The order of the low levels of He₄H₂⁸⁺ (regular octahedron, R = 0.8 bohr)

Two electrons move in the continuum around fixed nuclei: He(1) and He(2) are the poles of a regular octahedron with every edge R, and He(3), H(1), He(4) and H(2) go round its equator, where R = 0.8. In atomic units Ĥ = h₁ + h₂ + 1/r₁₂, with h = −∇²/2 − 2/r_He(1) − 2/r_He(2) − 2/r_He(3) − 1/r_H(1) − 2/r_He(4) − 1/r_H(2). Energies omit the nuclear repulsion, 8·2/0.8 + 4·4/0.8 + 1/1.1314 + 2·4/1.1314 ≈ 47.955. The point group is D4h, with He(1) at (0, −0.57, 0) and H(1) at (0, 0, 0.57) and the others placed by symmetry. Levels are numbered 1¹A₁g, 2¹A₁g, … in each sector. How much of their order can be proved?

Bounds are rounded outwards (lower ones down, upper ones up). Gaps come from the printed numbers.

The states of h below −2.37 are counted by the eigenvalues above 1 of its Birman–Schwinger kernel. Expanding that in 1710 Sturmians, with a bound on the rest, shows that eigenvalue number 30 is at most 0.941, so there are only 29: 5×a₁g + 5×eu + 4×a₂u + 2×b₁g + 2×b₂g + 2×eg + b₂u + b₁u. Gaussian orbitals |i⟩ approximate those, and 2×a₁g + b₁g + b₂g + eg more allow for correlation. Bounds on their residuals prove h ≥ Σ eᵢ|i⟩⟨i| − 2.37(1 − P), where P projects on all 35. These are the main ones used below, with their radius about the centre of charge, their mean inverse distance from each kind of centre (which shows where they sit) and their e:

orbital | √⟨r²⟩ | ⟨1/r_He(1)⟩ | ⟨1/r_H(1)⟩ | e
1a₁g | 0.610 | 1.66 | 1.53 | −12.990
1eu | 0.801 | 1.54 | 1.18 | −9.345
1a₂u | 0.870 | 1.15 | 1.63 | −8.175
1b₁g | 1.02 | 1.35 | 0.98 | −6.243
2a₁g | 1.3 | 0.94 | 0.92 | −5.950
3a₁g | 1.2 | 0.97 | 1.25 | −5.397
1b₂g | 1.2 | 0.97 | 0.85 | −5.225
1eg | 1.3 | 0.89 | 0.93 | −5.009
2eu | 1.7 | 0.77 | 0.69 | −4.460

Without repulsion a configuration has its bare energy, the sum of its e. A state with an electron outside P is only known to lie above −12.990 − 2.37 = −15.360, a ceiling on every bound from these orbitals. Bazley's projection restores part of the repulsion: by Cauchy–Schwarz, 1/r₁₂ is at least the operator that is (Q r₁₂ Q)⁻¹ on a set Q of configurations and 0 elsewhere, so that replacement lowers every level. Here Q holds all 1225 products, and the true Ĥ in the same space gives upper bounds (41 s). Each gap is relative to the level's distance below the one-electron ion at −12.988.

level | leading configuration (uncertified) | its bare energy | lower | upper | gap
1¹A₁g | (1a₁g)² 99% | −12.990 − 12.990 = −25.980 | −24.531 | −24.434 | 0.85%
1³Eu | 1a₁g 1eu over 99% | −12.990 − 9.345 = −22.335 | −21.326 | −21.290 | 0.43%
1¹Eu | 1a₁g 1eu 98% | −12.990 − 9.345 = −22.335 | −20.912 | −20.748 | 2.1%
1³A₂u | 1a₁g 1a₂u over 99% | −12.990 − 8.175 = −21.165 | −20.168 | −20.129 | 0.55%
1¹A₂u | 1a₁g 1a₂u 98% | −12.990 − 8.175 = −21.165 | −19.902 | −19.774 | 1.9%
1¹B₁g | 1a₁g 1b₁g 80% | −12.990 − 6.243 = −19.233 | −18.292 | −18.250 | 0.80%
1³B₁g | 1a₁g 1b₁g 99% | −12.990 − 6.243 = −19.233 | −18.274 | −18.219 | 1.1%
1³A₁g | 1a₁g 2a₁g 99% | −12.990 − 5.950 = −18.940 | −18.138 | −18.112 | 0.51%
2¹A₁g | 1a₁g 2a₁g 96% | −12.990 − 5.950 = −18.940 | −18.021 | −17.933 | 1.8%
1¹B₂g | (1eu)² 74% | −9.345 − 9.345 = −18.690 | −17.720 | −17.686 | 0.72%
1³A₂g | (1eu)² over 99% | −9.345 − 9.345 = −18.690 | −17.683 | −17.637 | 0.99%
3¹A₁g | 1a₁g 3a₁g 63% | −12.990 − 5.397 = −18.387 | −17.596 | −17.546 | 1.1%
2³A₁g | 1a₁g 3a₁g 98% | −12.990 − 5.397 = −18.387 | −17.517 | −17.475 | 0.94%
2¹B₁g | (1eu)² 78% | −9.345 − 9.345 = −18.690 | −17.419 | −17.242 | 4.2%
1³B₂g | 1a₁g 1b₂g 99% | −12.990 − 5.225 = −18.215 | −17.379 | −17.342 | 0.85%
4¹A₁g | (1eu)² 62% | −9.345 − 9.345 = −18.690 | −17.325 | −17.178 | 3.5%
2¹B₂g | 1a₁g 1b₂g 73% | −12.990 − 5.225 = −18.215 | −17.243 | −17.129 | 2.8%
1¹Eg | 1a₁g 1eg 91% | −12.990 − 5.009 = −17.999 | −17.196 | −17.161 | 0.84%
1³Eg | 1a₁g 1eg 98% | −12.990 − 5.009 = −17.999 | −17.190 | −17.156 | 0.82%
2³Eu | 1a₁g 2eu 98% | −12.990 − 4.460 = −17.450 | −16.814 | −16.770 | 1.2%
2¹Eu | 1a₁g 2eu 97% | −12.990 − 4.460 = −17.450 | −16.784 | −16.699 | 2.3%

The same calculation puts every other level at −16.550 or above, so exactly 9·1 + 3·2 + 6·3 + 3·6 = 51 states lie lower, counting each level's spin and spatial degeneracy. The proved order is 1¹A₁g < 1³Eu < 1¹Eu < 1³A₂u < 1¹A₂u < {1¹B₁g, 1³B₁g} < 1³A₁g < 2¹A₁g < 1¹B₂g < 1³A₂g < 3¹A₁g < 2³A₁g < {2¹B₁g, 1³B₂g, 4¹A₁g, 2¹B₂g, 1¹Eg, 1³Eg} < {2³Eu, 2¹Eu}, with chains of overlapping enclosures in braces. Within braces, 2¹B₁g lies below 1¹Eg and 1³Eg; 1³B₂g lies below 4¹A₁g, 2¹B₂g, 1¹Eg and 1³Eg. Repulsion puts 1³B₂g below 4¹A₁g, although 1a₁g 1b₂g starts 0.475 above (1eu)².

Separate Temple–Lehmann bounds with correlated Gaussians narrow 1¹A₁g to [−24.4423761, −24.4422809], 1³Eu to [−21.293450, −21.293332] and 1¹Eu to [−20.767938, −20.767763].

Where one configuration makes up at least half of both a triplet and a singlet of the same symmetry, the best of these enclosures test Hund's rule. The means are those of the pure configuration in each spin:

configuration | levels | ⟨r₁₂⟩ | ⟨1/r₁₂⟩ | singlet − triplet | lower level
1a₁g 1eu | 1³Eu, 1¹Eu | 1.07, 0.786 | 1.06, 1.66 | [0.525394, 0.525687] | triplet
1a₁g 1a₂u | 1³A₂u, 1¹A₂u | 1.09, 0.884 | 1.05, 1.45 | [0.227, 0.394] | triplet
1a₁g 1b₁g | 1³B₁g, 1¹B₁g | 1.12, 1.09 | 1.03, 1.23 | [−0.073, 0.024] | undecided
1a₁g 2a₁g | 1³A₁g, 2¹A₁g | 1.36, 1.32 | 0.851, 1.07 | [0.091, 0.205] | triplet
1a₁g 3a₁g | 2³A₁g, 3¹A₁g | 1.25, 1.23 | 0.933, 1.03 | [−0.121, −0.029] | singlet
1a₁g 1b₂g | 1³B₂g, 2¹B₂g | 1.30, 1.28 | 0.898, 0.992 | [0.099, 0.250] | triplet
1a₁g 1eg | 1³Eg, 1¹Eg | 1.34, 1.33 | 0.868, 0.939 | [−0.040, 0.029] | undecided
1a₁g 2eu | 2³Eu, 2¹Eu | 1.71, 1.70 | 0.694, 0.774 | [−0.014, 0.115] | undecided